Three-spin clusters in a Heisenberg magnet on a triangle with a tail

Site i has spin sᵢ and spin vector Sᵢ (ħ = 1). Enclose the lowest eigenvalue E₀ of
  (a) H = −S₁·S₂ − S₁·S₃ − S₂·S₃ + 3S₃·S₄, with all spins 1/2
  (b) H = 2S₁·S₂ + 3S₁·S₃ + 3S₂·S₃ + 3S₃·S₄, with all spins 1/2
  (c) H = S₁·S₂ + 3S₁·S₃ + S₂·S₃ + 3S₃·S₄, with all spins 1/2
  (d) H = −S₁·S₂ − S₁·S₃ − S₂·S₃ + 2S₃·S₄, with all spins 1/2

Bounds are rounded outwards (lower ones down, upper ones up). Percentages come from the rounded numbers as printed.

(a) Giving each term its own lowest eigenvalue, E₀ ≥ −3. On the doublets of three spins ½, the swaps 2Sᵢ·Sⱼ + ½ act as reflections in mirrors 60° apart. So a cluster with couplings u, v, w has the levels −(u + v + w)/4 ± R/2, with R² = u² + v² + w² − uv − uw − vw, and a quartet at (u + v + w)/4. Split H into these parts:
  −S₁·S₂ ≥ −1/4
  −S₁·S₃ + (3/2)S₃·S₄ has R² = 1 + 9/4 + 3/2 = 19/4, minimum −1/8 − √19/4
  −S₂·S₃ + (3/2)S₃·S₄ has R² = 19/4, minimum −1/8 − √19/4
The shared terms add up: 3/2 + 3/2 = 3 for S₃·S₄. So E₀ ≥ −1/2 − √19/2 ≥ −2.6795.

For an upper bound, take the state with
  the singlet S₃·S₄ = −3/4
  S₁ᶻ = S₂ᶻ = 1/2
A bond between separate factors of the state gives ⟨Sᵢᶻ⟩⟨Sⱼᶻ⟩. This gives ⟨H⟩ = −(1/2)·(1/2) + 3·(−3/4) = −5/2 = −2.5.

Hence −2.6795 ≤ E₀ ≤ −2.5, a gap of 7.2% of the trial energy's depth below the spectrum's mean (at 0). Numerically (uncertified) E₀ ≈ −2.6375, so the upper bound has 77% of the slack.

(b) Term by term, E₀ ≥ −33/4. Split H into these parts:
  2S₁·S₂ + 2S₁·S₃ + 2S₂·S₃ has R² = 4 + 4 + 4 − 4 − 4 − 4 = 0, minimum −3/2
  S₁·S₃ + (3/2)S₃·S₄ has R² = 1 + 9/4 − 3/2 = 7/4, minimum −5/8 − √7/4
  S₂·S₃ + (3/2)S₃·S₄ has R² = 7/4, minimum −5/8 − √7/4
Here 2 + 1 = 3 for S₁·S₃, S₂·S₃; 3/2 + 3/2 = 3 for S₃·S₄. So E₀ ≥ −11/4 − √7/2 ≥ −4.0729.

For an upper bound, take the state with
  the singlets S₁·S₂ = S₃·S₄ = −3/4
This gives ⟨H⟩ = 2·(−3/4) + 3·(−3/4) = −15/4 = −3.75.

Hence −4.0729 ≤ E₀ ≤ −3.75, a gap of 8.6% of the trial energy's depth below the spectrum's mean (at 0). Numerically E₀ ≈ −3.7500, so the lower bound has all of the slack.

(c) Term by term, E₀ ≥ −6. Split H into these parts:
  S₁·S₂ + S₁·S₃ + S₂·S₃ has R² = 1 + 1 + 1 − 1 − 1 − 1 = 0, minimum −3/4
  2S₁·S₃ + 3S₃·S₄ has R² = 4 + 9 − 6 = 7, minimum −5/4 − √7/2
Here 1 + 2 = 3 for S₁·S₃. So E₀ ≥ −2 − √7/2 ≥ −3.3229.

For an upper bound, take 2a + b, where a = (1,2)(3,4), b = (1,3)(2,4) are products of singlets (↑↓ − ↓↑)/√2. Between two of them, Sᵢ·Sⱼ is −3/4 or 3/4 times the overlap if their bonds link i to j in an odd or even number of steps, and otherwise 0. So
  ⟨a|H|a⟩ = (3/4)(−1 − 3) = −3
  ⟨a|b⟩ = 1/2, ⟨a|H|b⟩ = (3/8)(−1 − 3 + 1 − 3) = −9/4
  ⟨b|H|b⟩ = (3/4)(−3) = −9/4
and ⟨H⟩ = [4·(−3) + 4·(−9/4) − 9/4]/[4 + 4·(1/2) + 1] = −93/28 ≤ −3.3214.

Hence −3.3229 ≤ E₀ ≤ −3.3214, a gap of 0.045% of the trial energy's depth below the spectrum's mean (at 0). Numerically E₀ ≈ −3.32288, so the upper bound has all of the slack, but for rounding.

(d) Term by term, E₀ ≥ −9/4. Split H into these parts:
  −S₁·S₂ ≥ −1/4
  −S₁·S₃ + S₃·S₄ has R² = 1 + 1 + 1 = 3, minimum −√3/2
  −S₂·S₃ + S₃·S₄ has R² = 3, minimum −√3/2
Here 1 + 1 = 2 for S₃·S₄. So E₀ ≥ −1/4 − √3 ≥ −1.9821.

For an upper bound, take the state with
  the singlet S₃·S₄ = −3/4
  S₁ᶻ = S₂ᶻ = 1/2
This gives ⟨H⟩ = −(1/2)·(1/2) + 2·(−3/4) = −7/4 = −1.75.

Hence −1.9821 ≤ E₀ ≤ −1.75, a gap of 13% of the trial energy's depth below the spectrum's mean (at 0). Numerically E₀ ≈ −1.9361, so the upper bound has 80% of the slack.